Exactly solvable pieces for the SU(3) Heisenberg model on the J₁–J₂ face-centred cubic lattice, J = (1, 1/3)

SU(3) spins, each with three colours, sit on the infinite J₁–J₂ face-centred cubic lattice. Its 3D cell has one site (A), and A(1,0,0) is A shifted by (1,0,0) cells. Each cell's nine bonds form two symmetry classes:
class 1, J₁ = 1: A–A(1,0,0), A–A(0,1,0), A–A(0,0,1), A–A(1,−1,0), A–A(1,0,1), A–A(0,1,1) (first neighbours, making a connected net)
class 2, J₂ = 1/3: A–A(1,1,1), A–A(1,−1,1), A–A(1,−1,−1) (second neighbours, making separate nets)
H = Σ J Pᵢⱼ counts each bond once, and Pᵢⱼ swaps two sites' colours. Bound the ground-state energy per site, e.

Decimal bounds are rounded outwards (lower ones down, upper ones up). Gaps and percentages come from the printed numbers.

Let pₖ be the mean of ⟨P⟩ over class k. The classes have 6 and 3 bonds per site, so e = 6p₁ + p₂. An operator inequality on a small piece, averaged over its symmetry copies, constrains p₁ and p₂ in any state. Minimizing e under such constraints gives a lower bound. A piece's sites are numbered as listed. The sum C of all swaps within a set equals Σ (column − row) over the boxes of its Young diagram, which has at most three rows, and subsets' diagrams combine by the Littlewood–Richardson rule. Diagrams are given by row lengths, in the order of the C terms.

Single bonds allow −1 ≤ p₁, p₂ ≤ 1, so e ≥ −7, with the optimum p = (−1, −1).

Stars.
(a) On the twelve-arm star {A, A(1,0,0), A(−1,0,0), A(0,1,0), A(0,−1,0), A(0,0,1), A(0,0,−1), A(1,−1,0), A(−1,1,0), A(1,0,1), A(−1,0,−1), A(0,1,1), A(0,−1,−1)}, P₁₂+P₁₃+P₁₄+P₁₅+P₁₆+P₁₇+P₁₈+P₁₉+P₁,₁₀+P₁,₁₁+P₁,₁₂+P₁,₁₃ = C(1…13) − C(2…13) has minimum −2, at [6,6,1] [6,6] (C = 22, 24), [7,5,1] [7,5] (C = 24, 26), [8,4,1] [8,4] (C = 28, 30) and others, and next −1. Its twelve bonds of class 1 give 12p₁ ≥ −2, which the last optimum's −12 violates.
(b) On the 18-arm star {A, A(1,0,0), A(−1,0,0), A(0,1,0), A(0,−1,0), A(0,0,1), A(0,0,−1), A(1,−1,0), A(−1,1,0), A(1,0,1), A(−1,0,−1), A(0,1,1), A(0,−1,−1), A(1,1,1), A(1,−1,1), A(1,−1,−1), A(−1,1,1), A(−1,1,−1), A(−1,−1,−1)}, the sum of the 18 swaps = C(1…19) − C(2…19) has minimum −2, at [9,9,1] [9,9] (C = 61, 63), [10,8,1] [10,8] (C = 63, 65), [11,7,1] [11,7] (C = 67, 69) and others, and next −1. Its twelve class-1 and six class-2 bonds give 12p₁ + 6p₂ ≥ −2, which the last optimum's −18 violates.
By (a) and (b), e = (1/3)(12p₁) + (1/6)(12p₁ + 6p₂) ≥ −2/3 − 1/3 = −1, now at p = (−1/6, 0).

Simplices.
(c) On the tetrahedron {A, A(1,0,0), A(0,1,0), A(0,0,−1)}, P₁₂+P₁₃+P₁₄+P₂₃+P₂₄+P₃₄ = C(1…4) has minimum −2, at [2,1,1], and next 0, at [2,2]. Its six bonds of class 1 give 6p₁ ≥ −2, which the last optimum's −1 satisfies.
They gain nothing, as p = (−1/6, 0) still satisfies all 4 inequalities kept for these pieces. The others aren't listed here.

Complete multipartite pieces.
(d) On the complete multipartite graph of 1 + 1 + 4 sites {A, A(1,0,0), A(0,1,0), A(0,0,−1), A(1,−1,0), A(1,0,1)}, P₁₂+P₁₃+P₁₄+P₁₅+P₁₆+P₂₃+P₂₄+P₂₅+P₂₆ = C(1…6) − C(3…6) has minimum −3, at [2³] [2,2] (C = −3, 0) and [4,1,1] [4] (C = 3, 6), and next −2, at [3,2,1] [3,1] (C = 0, 2). Its nine bonds of class 1 give 9p₁ ≥ −3, which the last optimum's −3/2 satisfies.
They gain nothing, as p = (−1/6, 0) still satisfies all 12 inequalities kept for these pieces. The others aren't listed here.

Pieces with weighted inner bonds gain nothing, as p = (−1/6, 0) still satisfies all 135 inequalities kept for these pieces, which aren't listed here.

Trial states give upper bounds.
A group of n sites, antisymmetrized in n colours, has P = −1 inside. Between groups of n and m sites with s colours in common, ⟨P⟩ = s/(nm).
Colour {A, A(0,0,−1)} with 1,2 and {A(0,0,1)} with 3, and repeat by (1,0,0), (1,−1,1) and (0,1,2). Then p₁ = (−1 + 10 × 0 + 6 × 1/2 + 1)/18 = 1/6 and p₂ = (4 × 0 + 4 × 1/2 + 1)/9 = 1/3, so e ≤ 4/3 < 1.3334.
Colour {A, A(0,1,0), A(0,0,−1)} with 1,2,3, and repeat by (1,0,0), (1,−1,1) and (0,1,2). Then p₁ = (3 × (−1) + 15 × 1/3)/18 = 1/9 and p₂ = 1/3, so e ≤ 1.
Random colours have e = 7/3, and the second state gains 4/3 on that.

Each row keeps the pieces above it, except in the last column. Gaps run from the exact fractions above to the 1 of the second state, relative to that gain.
pieces added | inequalities kept for these pieces (the strongest for each left side) | e ≥ | gap | e ≥ from these and single bonds
single bonds | 4 | −7.0000 | 600% | −7.0000
stars | 4 | −1.0000 | 150% | −1.0000
simplices | 4 | −1.0000 | 150% | −1.6667
complete multipartite pieces | 12 | −1.0000 | 150% | −2.0000
pieces with weighted inner bonds | 135 | −1.0000 | 150% | −1.1979
The last column also rests on:
  8p₁ + 2p₂ ≥ −2, from equal weights on the 5-site simplex {A, A(1,0,0), A(0,0,−1), A(1,−1,0), A(0,−1,−1)}
  12p₁ + 4p₂ ≥ −4, from equal weights on the complete bipartite graph of 2 + 8 sites {A, A(1,0,0), A(0,1,0), A(0,0,−1), A(1,−1,0), A(1,0,1), A(0,1,1), A(0,−1,−1), A(1,1,1), A(1,−1,−1)}
  41p₁ + 2p₂ ≥ −11, from weights 7 (1–2), 4 (1–3, 1–4, 1–5, 1–6, 2–3, 2–4, 2–5, 2–6) and 1 (3–5, 3–6, 4–5, 4–6) on the 6-site piece {A, A(1,0,0), A(0,1,0), A(1,−1,0), A(0,0,−1), A(1,0,1)}
  48p₁ + 9p₂ ≥ −9, from weights 7 (1–2, 1–3, 2–3) and 3 (1–4, 1–5, 1–6, 1–7, 2–4, 2–5, 2–6, 2–7, 3–4, 3–5, 3–6, 3–7) on the 7-site piece {A, A(1,0,0), A(0,1,0), A(0,0,−1), A(1,0,1), A(0,1,1), A(1,1,1)}
  for simplices, e = (1/3)(6p₁) + (1/2)(8p₁ + 2p₂) ≥ −2/3 − 1 = −5/3
  for complete multipartite pieces, e = (1/3)(9p₁) + (1/4)(12p₁ + 4p₂) ≥ −1 − 1 = −2
  for pieces with weighted inner bonds, e = (2/91)(41p₁ + 2p₂) + (29/273)(48p₁ + 9p₂) ≥ −22/91 − 87/91 = −109/91
Of the inequalities kept in all rows together, 147 aren't printed above, as no bound in the table needs them.

So −1.0000 ≤ e ≤ 1.0000. The second state leaves slack 10/3 in (a) and 16/3 in (b). Multiplied by 1/3 and 1/6, that is 56% and 44% of the gap of 2. With e ≤ 1, single bonds and the lettered inequalities force −0.167 ≤ p₁ ≤ 0.334.

Varying J₂ alone also uses:
  6p₂ ≥ −2, from equal weights on the six-arm star {A, A(1,1,1), A(1,−1,1), A(1,−1,−1), A(−1,1,1), A(−1,1,−1), A(−1,−1,−1)}
The bound is then a broken line:
J₂ | optimal p | e ≥
0 to 1 | (−1/6, 0) | −1
1 to 2 | (0, −1/3) | −J₂